Two-sided bounds on the four lowest S levels of charges −1/3, −2/3, +2 with masses 6, 1, ∞

Particles 1, 2 and 3 have charges −1/3, −2/3, +2 and masses 6, 1, ∞, and move in continuous space. With ħ = 1,
H = p₁²/12 + p₂²/2 − 2/(3r₁) − 4/(3r₂) + 2/(9r₁₂),
where r₁ and r₂ are measured from particle 3.
The S sector has L = 0 and even parity. Its continuum starts at E∞ = −4/3, the 1s energy of the pair (1, 3). Enclose its lowest levels E₁ ≤ E₂ ≤ E₃ ≤ E₄, relative to the binding energies Bₖ = E∞ − Eₖ.

Bounds and the final ranges are rounded outwards (lower ends down, upper ends up). Gaps, shortfalls and percentages in the text come from the printed numbers, unless stated otherwise.

Dropping the repulsion. Removing the positive term 2/(9r₁₂) lowers every level and leaves the hydrogenic energies −4/(3n₁²) − 8/(9n₂²), of which those with both particles above 1s lie in the continuum. So E₁ ≥ −2.2223 (1s1s), E₂ ≥ −1.5556 (1s2s), E₃ ≥ −1.4321 (1s3s), E₄ ≥ −1.3889 (1s4s) and E₅ ≥ −1.3689 (1s5s). Particle 1's orbital is named first. The radial functions begin 1s ∝ exp(−4r₁), 1s ∝ exp(−(4/3)r₂), 2s ∝ (1 − (2/3)r₂) exp(−(2/3)r₂), 3s ∝ (1 − (8/9)r₂ + 0.132r₂²) exp(−(4/9)r₂) and 4s ∝ (1 − r₂ + (2/9)r₂² − (1/81)r₂³) exp(−(1/3)r₂).

Bazley's projection. Part of the repulsion can be put back: summed over the lowest j of these states, Cauchy–Schwarz gives 1/r₁₂ ≥ Σ |m⟩(D⁻¹)ₘₙ⟨n| with Dₘₙ = ⟨m|r₁₂|n⟩. For 1s1s, 1s2s, 1s3s and 1s4s,
D ≈ [1.20, −0.404, −0.175, −0.106; −0.404, 4.52, −1.38, −0.586; −0.175, −1.38, 10.1, −2.85; −0.106, −0.586, −2.85, 18.0],
(2/9)D⁻¹ ≈ [0.193, 0.0197, 0.00685, 0.00286; 0.0197, 0.0540, 0.00863, 0.00324; 0.00685, 0.00863, 0.0245, 0.00420; 0.00286, 0.00324, 0.00420, 0.0131],
whose diagonal keeps 73%, 77%, 77% and 73% of their mean repulsions 0.264, 0.0702, 0.0318 and 0.0180. Adding such a matrix, unrounded, to the j energies and diagonalizing gives the bounds below, for some of the j tried. States left out keep their energies, and are named in brackets where they set a bound.
j | up to | E₁ ≥ | E₂ ≥ | E₃ ≥ | E₄ ≥ | E₅ ≥
1 | 1s1s | −2.0373 | −1.5556 (1s2s) | −1.4321 (1s3s) | −1.3889 (1s4s) | −1.3689 (1s5s)
2 | 1s2s | −2.0321 | −1.5044 | −1.4321 (1s3s) | −1.3889 (1s4s) | −1.3689 (1s5s)
4 | 1s4s | −2.0302 | −1.5018 | −1.4075 | −1.3751 | −1.3689 (1s5s)
5 | 1s5s | −2.0299 | −1.5015 | −1.4072 | −1.3747 | −1.3598
6 | 1s6s | −2.0298 | −1.5014 | −1.4071 | −1.3745 | −1.3596
16 | 1s16s | −2.0294 | −1.5011 | −1.4068 | −1.3743 | −1.3594

Temple and Lehmann. Take the bound on E₅ as ρ = −1.3594. No level lies between E₄ and ρ, so (H − E₄)(H + 1.3594) ≥ 0. Any ψ with ⟨H⟩ < −1.3594 and variance σ² then gives E₄ ≥ ⟨H⟩ − σ²/(−1.3594 − ⟨H⟩). Temple's bound uses the fourth Rayleigh–Ritz function, and Lehmann's the function that maximizes the right-hand side, among
ψ = P(Ω) exp(−4r₁ − 0.28r₂) + P(Ω − 2) exp(−4r₁ − 1.1r₂) + P(Ω − 1) exp(−4.6r₁ − 4.6r₂),
where each P(n) is any polynomial of degree n in r₁, r₂, r₁₂ (absent for n < 0). For φ = exp(−4r₁ − 0.28r₂), with θᵢ the angle at particle i,
Hφ/φ ≈ −1.3725 − 1.05/r₂ + 2/(9r₁₂),
[H, r₁₂]φ/φ ≈ −7/(6r₁₂) + (2/3) cos θ₁ + 0.28 cos θ₂,
so a factor 1 + (4/21)r₁₂ cancels φ's pole at r₁₂ = 0. The table gives the Ritz upper bound, that function's variance, the two lower bounds, and the gap from Lehmann to Ritz.
Ω | terms | Ritz | σ² | Temple | Lehmann | gap/B₄ | seconds
1 | 5 | 0.182 | 6.36 | – | – | – | 0.01
2 | 15 | −1.337 | 0.351 | – | – | – | 0.02
3 | 34 | −1.37226 | 7.02e-5 | −1.3778 | −1.37326 | 0.026 | 0.06
4 | 65 | −1.37227 | 8.63e-6 | −1.37295 | −1.37242 | 0.0039 | 0.1
5 | 111 | −1.3722753 | 9.37e-7 | −1.372349 | −1.372290 | 3.8e-4 | 0.5
6 | 175 | −1.37227544 | 9.36e-8 | −1.3722828 | −1.3722773 | 4.8e-5 | 1
7 | 260 | −1.37227544 | 1.61e-8 | −1.3722767 | −1.37227588 | 1.1e-5 | 3
Up to Ω = 2 the Ritz value exceeds −1.3594, so no lower bound is given. At Ω = 3, by the unrounded values, Lehmann gives up about 1.5e-8 in ⟨H⟩ to cut σ² from 7.02e-5 to 1.26e-5. Interval arithmetic certifies −1.37227588 ≤ E₄ ≤ −1.37227544, and the upper bound gives the scale B₄ ≈ 0.03894.

A certificate of 11 terms:
ψ = (1 − 0.789r₂ − 0.0551r₁₂ + 0.147r₂² + 0.0119r₂r₁₂ − 0.00724r₂³ − 0.000277r₂r₁₂²) exp(−4r₁ − 0.28r₂) + (−0.252r₂ + 0.216r₁₂) exp(−4r₁ − 1.1r₂) + (0.0903r₁² − 0.0608r₁₂²) exp(−4.6r₁ − 4.6r₂)
has ⟨H⟩ ≈ −1.37232 and σ² ≈ 2.45e-5. Subtracting 2.45e-5/0.01292 gives E₄ ≥ −1.3743, which is 0.052 B₄ short of the upper bound. Refitting without each term in turn, with unrounded coefficients, multiplies the shortfall by 13, 14, 1.8, 16, 1.5, 18, 1.3, 3.9, 5.6, 1.2, 1.1.

Uncertified moments of three trial functions for E₄, where a cusp is the mean logarithmic slope of ψ at contact:
function | Ritz, Ω = 3 | Lehmann, Ω = 3 | Ritz, Ω = 7
⟨r₁⟩ | 0.3752 | 0.3751 | 0.3751
⟨r₂⟩ | 21.39 | 21.56 | 21.40
⟨r₁₂⟩ | 21.39 | 21.56 | 21.40
⟨1/r₁₂⟩ | 0.06843 | 0.06636 | 0.06837
cusp in r₁ (Kato's value: −4) | −3.999 | −4.000 | −4.000
cusp in r₂ (Kato's value: −4/3) | −1.253 | −1.325 | −1.333
cusp in r₁₂ (Kato's value: 4/21) | 0.185 | 0.179 | 0.190

Level 3. The lower bound on E₄, rounded down, now serves as ρ = −1.3723, with
ψ = P(Ω) exp(−4r₁ − 0.48r₂) + P(Ω − 1) exp(−4.6r₁ − 4.6r₂). Its first term has Hφ/φ ≈ −1.4485 − 0.853/r₂ + 2/(9r₁₂).
Ω | terms | Ritz | σ² | Temple | Lehmann | gap/B₃ | seconds
1 | 5 | −0.110 | 2.95 | – | – | – | 0.01
2 | 14 | −1.3909 | 0.0491 | −4.1 | −1.50 | 1.6 | 0.02
3 | 30 | −1.4019 | 0.00439 | −1.56 | −1.4060 | 0.059 | 0.05
4 | 55 | −1.40273 | 4.68e-4 | −1.419 | −1.40315 | 0.0060 | 0.2
5 | 91 | −1.402777 | 3.86e-5 | −1.4041 | −1.402848 | 0.0010 | 0.4
6 | 140 | −1.402780 | 4.10e-6 | −1.40292 | −1.402792 | 1.7e-4 | 1
7 | 204 | −1.4027802 | 5.07e-7 | −1.402797 | −1.4027820 | 2.6e-5 | 2
8 | 285 | −1.40278029 | 7.55e-8 | −1.4027828 | −1.40278061 | 4.6e-6 | 5
Up to Ω = 1 the Ritz value exceeds −1.3723, so no lower bound is given. So −1.40278061 ≤ E₃ ≤ −1.40278029, and the upper bound gives the scale B₃ ≈ 0.06945.

A certificate of 10 terms:
ψ = (1 − 0.69r₂ + 0.071r₁₂ − 0.018r₁₂² + 0.014r₂³ + 0.0017r₂r₁₂²) exp(−4r₁ − 0.48r₂) + (0.079 + 0.091r₁₂ + 0.15r₁² + 0.59r₂r₁₂) exp(−4.6r₁ − 4.6r₂)
has ⟨H⟩ ≈ −1.40146 and σ² ≈ 1.91e-4. Subtracting 1.91e-4/0.02916 gives E₃ ≥ −1.4081, which is 0.077 B₃ short of the upper bound. Refitted without each term in turn, the shortfall grows by factors of 15, 16, 2.5, 2.1, 20, 1.5, 2.4, 1.4, 1.3, 1.7. With so few terms the bound is still weaker than Bazley's −1.4068.

What mattered for E₃. With the space at Ω = 5 restricted in one way at a time, the unrounded bounds lie this far from the unrounded Ritz value at Ω = 8, in units of B₃:
restriction | terms | Ritz above | Lehmann below
full space | 91 | 3.7e-5 | 9.7e-4
without exp(−4.6r₁ − 4.6r₂) | 56 | 2.2e-4 | 0.021
no r₁₂ in P | 36 | 6.1e-4 | 0.097
even powers of r₁₂ in P | 56 | 1.1e-4 | 0.075
P linear in r₁₂ | 61 | 4.3e-5 | 0.0074
P quadratic in r₁₂ | 77 | 3.8e-5 | 0.0011
exact cusps for each exponential | 59 | 1.4e-4 | 0.0068

Level 2. The lower bound on E₃, rounded down, now serves as ρ = −1.4028, with
ψ = P(Ω) exp(−4r₁ − 0.72r₂) + P(Ω − 1) exp(−4.6r₁ − 4.6r₂). Its first term has Hφ/φ ≈ −1.5925 − 0.613/r₂ + 2/(9r₁₂).
Ω | terms | Ritz | σ² | Temple | Lehmann | gap/B₂ | seconds
1 | 5 | −1.4729 | 0.0669 | −2.43 | −1.66 | 1.2 | 0.01
2 | 14 | −1.4896 | 0.00645 | −1.564 | −1.4954 | 0.037 | 0.02
3 | 30 | −1.49054 | 5.88e-4 | −1.4973 | −1.49113 | 0.0038 | 0.05
4 | 55 | −1.490574 | 4.794e-5 | −1.49113 | −1.490657 | 5.3e-4 | 0.2
5 | 91 | −1.4905761 | 4.10e-6 | −1.490623 | −1.4905860 | 6.3e-5 | 0.5
6 | 140 | −1.49057623 | 5.17e-7 | −1.4905822 | −1.4905778 | 1.0e-5 | 1
7 | 204 | −1.49057623 | 7.04e-8 | −1.49057704 | −1.49057661 | 2.4e-6 | 3
8 | 285 | −1.490576237 | 2.60e-8 | −1.49057654 | −1.49057639 | 9.7e-7 | 5
At Ω = 2, by the unrounded values, Lehmann gives up about 6.4e-4 in ⟨H⟩ to cut σ² from 0.00645 to 5.46e-4. So −1.49057639 ≤ E₂ ≤ −1.490576237, and the upper bound gives the scale B₂ ≈ 0.1572.

A certificate of 9 terms:
ψ = (1 − 0.58r₂ + 0.12r₁₂ − 0.038r₁₂² − 0.017r₂³ + 0.0032r₁₂³) exp(−4r₁ − 0.72r₂) + (−0.056r₂ + 0.064r₁₂ + 0.13r₂r₁₂) exp(−4.6r₁ − 4.6r₂)
has ⟨H⟩ ≈ −1.490434 and σ² ≈ 1.724e-4. Subtracting 1.724e-4/0.087634 gives E₂ ≥ −1.4925, which is 0.012 B₂ short of the upper bound. Refitted without each term in turn, the shortfall grows by factors of 52, 32, 4.3, 2.5, 26, 1.6, 1.1, 1.6, 1.1.

Where the slack in E₂ is. By quadrature, each range of the larger distance holds these shares of the Ritz function's probability and variance:
max(r₁, r₂) | probability at Ω = 5 | σ² at Ω = 2 | σ² at Ω = 5
below 0.1 | < 0.1% | 13.2% | 9.1%
0.1 to 0.8 | 2.8% | 77.0% | 61.4%
0.8 to 5 | 44.8% | 8.3% | 22.2%
5 to 10 | 49.8% | 1.3% | 2.6%
above 10 | 2.6% | 0.2% | 4.7%

Level 1. The lower bound on E₂, rounded down, now serves as ρ = −1.491, with
ψ = P(Ω) exp(−4r₁ − 2r₂) + P(Ω − 1) exp(−5.4r₁ − 1.3r₂) + P(Ω − 1) exp(−6.8r₁ − 6.8r₂). Its first term has Hφ/φ ≈ −10/3 + 2/(3r₂) + 2/(9r₁₂).
Ω | terms | Ritz | σ² | Temple | Lehmann | gap/B₁ | seconds
0 | 1 | −1.637 | 2.23 | −17 | −17 | 24 | 0.01
1 | 6 | −1.952 | 0.392 | −2.81 | −2.052 | 0.16 | 0.01
2 | 18 | −1.9738 | 0.0357 | −2.048 | −1.9777 | 0.0061 | 0.02
3 | 40 | −1.97500 | 0.00177 | −1.9787 | −1.97518 | 2.8e-4 | 0.1
4 | 75 | −1.975045 | 6.91e-5 | −1.97519 | −1.975057 | 1.9e-5 | 0.3
5 | 126 | −1.9750468 | 2.00e-6 | −1.9750510 | −1.9750480 | 1.9e-6 | 0.7
6 | 196 | −1.97504688 | 2.81e-7 | −1.97504747 | −1.97504708 | 3.1e-7 | 2
7 | 288 | −1.975046884 | 4.67e-8 | −1.975046981 | −1.975046931 | 7.3e-8 | 5
At Ω = 1, by the unrounded values, Lehmann gives up about 0.019 in ⟨H⟩ to cut σ² from 0.392 to 0.0523. So −1.975046931 ≤ E₁ ≤ −1.975046884, and the upper bound gives the scale B₁ ≈ 0.6417.

A certificate of 8 terms:
ψ = (r₁ + 1.3r₁₂ + 1.1r₂r₁₂ − 0.45r₁₂² + 0.65r₂³) exp(−4r₁ − 2r₂) + (7.1 + 9.3r₁ + 8.3r₁²) exp(−5.4r₁ − 1.3r₂)
has ⟨H⟩ ≈ −1.97345 and σ² ≈ 0.002096. Subtracting 0.002096/0.48245 gives E₁ ≥ −1.9778, which is 0.0043 B₁ short of the upper bound. Refitted without each term in turn, the shortfall grows by factors of 1.6, 9.6, 2.5, 1.6, 2.2, 320, 62, 7.7.

Lehmann's bound on E₁ at Ω = 5, with other proved values of ρ, each rounded down, and its shortfall from the upper bound −1.975046884:
level that ρ bounds, and how | ρ | E₁ ≥ | shortfall/B₁
E₂, no repulsion | −1.556 | −1.9750482 | 2.1e-6
E₂, Bazley, j = 16 | −1.502 | −1.9750480 | 1.7e-6
E₂, as above | −1.491 | −1.9750480 | 1.7e-6

Bazley's slack. At j = 16, with an eigenvector of about 0.999 1s1s − 0.039 1s2s − 0.012 1s3s − 0.0057 1s4s + …, the bound E₁ ≥ −2.0294 falls short of the best upper bound by 0.085 B₁. By the unrounded bounds, adding the single state 2s2s recovers 0.011% of the shortfall, 2p2p 0.34%, 2s3s 0.0013%, 2p3p 0.041%, 3s2s 0.0016% and 3p2p 0.050%. These gains needn't add, and these states together recover 0.56%.

What follows. Far out, particle 2 feels −10/(9r), so B = 0.617283950…/ν² defines an effective quantum number ν. The last 3 columns show how far each lower bound falls short of the best upper one, divided by that level's scale.
k | Bₖ | ν | no repulsion | Bazley | Lehmann
1 | 0.641713550 to 0.641713598 | 0.980 to 0.981 | 0.39 | 0.085 | 7.3e-8
2 | 0.157242903 to 0.157243057 | 1.981 to 1.982 | 0.41 | 0.067 | 9.7e-7
3 | 0.06944695 to 0.06944728 | 2.981 to 2.982 | 0.42 | 0.058 | 4.6e-6
4 | 0.03894210 to 0.03894255 | 3.981 to 3.982 | 0.43 | 0.052 | 1.1e-5